Density-matrix conditions for an icosahedron in the Hubbard model

The 12 sites have one orbital each, and the 30 bonds are 1–2–…–7, 8–9–10–11–12, 1–6, 1–8, 1–9, 1–12, 2–6, 2–7, 2–9, 3–7, 3–9, 3–10, 4–7, 4–10, 4–11, 5–7, 5–11, 5–12, 6–12, 8–10, 8–11 and 8–12. The Hamiltonian is H = −t Σ hᵢⱼ + U Σ nᵢ↑nᵢ↓, where hᵢⱼ = Σσ (c†ᵢσ cⱼσ + h.c.) hops along a bond. Here t = 1 and U = 4, so energies are in units of t.

We bound E₀, the lowest energy of this finite lattice model with 10 electrons and any spin, by minimizing ⟨H⟩ under conditions that every two-electron density matrix obeys. The dual solutions are verified in interval arithmetic.

Bounds are rounded outwards (lower ones down, upper ones up). Gaps, gains and their percentages come from the printed numbers.

The one-electron levels are −5, −2.236 (three times), 1 (five times) and 2.236 (three times), so 10 free electrons leave an open shell, with two in the five orbitals at 1. The best determinant found, which breaks spin symmetry with |n↑ − n↓| up to 0.59, gives E₀ ≤ −13.816 and a Lanczos vector of spin 0 over 627,264 determinants gives E₀ ≤ −15.221, a correlation energy of 1.405.

Averaged over spin rotations and the 120 permutations of the sites that preserve H, the one- and two-electron density matrices have 86 distinct entries, which fix ⟨H⟩ and are tied by ⟨Σnᵢ⟩ = 10 and ⟨c†c(Σnᵢ − 10)⟩ = 0. Condition D asks for ⟨A†A⟩ ≥ 0 for every combination A of products cc, which gives blocks of 78 singlet and 66 triplet pairs. Alone, it lets all 45 electron pairs take the ground state of two electrons with the one-body terms divided by 9. That energy is at least −1.0418 for a singlet and −0.8041 for a triplet, so E₀ ≥ 45×(−1.0418) = −46.8810. This puts 9.35 electrons in one orbital.

Q does the same for c†c†, and G for c†c less a constant, with 144 charge and 144 spin operators. T1 and T2 ask for ⟨A†A + AA†⟩ ≥ 0 with A made of ccc or of c†cc, in which three-electron terms cancel. Here their terms lie on at most two sites or on one of the 80 connected triples. Symmetry splits the blocks further.

conditions | largest block | seconds | E₀ ≥ | gap/correlation energy
DQ | 18 | 0.1 | −19.069 | 274%
DG | 24 | 0.2 | −16.794 | 112%
DQG | 24 | 0.3 | −16.668 | 103%
DQG + T1 | 41 | 0.7 | −16.576 | 96%
DQG + T2 terms within a bond | 30 | 0.4 | −16.668 | 103%
DQG + T2 terms on any two sites | 66 | 0.7 | −16.667 | 103%
DQG + T1 + T2 | 126 | 4.5 | −16.386 | 83%

The optima found violate the missing conditions by these lowest eigenvalues, for A with a unit vector of coefficients over distinct products of spin orbitals.

optimum | Q (singlet, triplet) | G (charge, spin) | T1 (spin ½, 3/2) | T2 (spin ½, 3/2)
D | −3.7, −3.7 | −3.5, −37 | −3.5, −2.7 | −19, −18
DQ | imposed | −0.23, −0.43 | −0.065, −0.033 | −0.36, −0.37
DG | −0.030, −0.022 | imposed | −0.033, −0.022 | −0.034, −0.014
DQG | imposed | imposed | −0.016, −0.0084 | −0.024, −0.012
DQG + T1 | imposed | imposed | imposed | −0.017, −0.0094

A most violated T2 operator at the DQG optimum has 0%, 73% and 27% of its weight on one, two and three sites. Of the 0.282 that T1 and T2 gain together, T1 alone brings 33% and T2 within bonds 0%. Taking one block out of DQG lowers its unrounded bound by 0.614 for G's spin block, 0.512 for D's singlets, 0.114 for G's charge block, 0.041 for Q's singlets, 0.018 for Q's triplets and 0.005 for D's triplets. Some of the uncertified optimal moments compare with the symmetry-averaged trial state's as follows.

moment | DQ | DQG | all five | trial state
⟨n₁↑n₁↓⟩ | 0.018 | 0.057 | 0.067 | 0.095
⟨h₁₂⟩ | 0.665 | 0.647 | 0.653 | 0.659
⟨S₁·S₂⟩ | −0.194 | −0.095 | −0.096 | −0.084
natural occupation 4 | 1.919 | 1.871 | 1.896 | 1.893
natural occupation 5 | 0.413 | 0.444 | 0.432 | 0.436
natural occupation 6 | 0.413 | 0.444 | 0.432 | 0.436
natural occupation 7 | 0.413 | 0.444 | 0.432 | 0.436

As the electron number N varies, the first three rungs give these lower bounds.

N | best determinant | trial spin | E₀ ≤ | DQ | DG | DQG | last gap/correlation energy
6 | −16.334 | 1 | −16.965 | −18.094 | −17.435 | −17.269 | 48%
7 | −17.240 | 1/2 | −18.169 | −19.884 | −18.711 | −18.524 | 38%
8 | −18.083 | 0 | −19.282 | −21.423 | −19.666 | −19.626 | 29%
9 | −15.956 | 1/2 | −17.242 | −20.603 | −18.540 | −18.408 | 91%
10 | −13.816 | 0 | −15.221 | −19.069 | −16.794 | −16.668 | 103%
11 | −11.655 | 1/2 | −13.087 | −17.152 | −14.825 | −14.693 | 112%
12 | −9.564 | 0 | −10.910 | −14.638 | −12.541 | −12.334 | 106%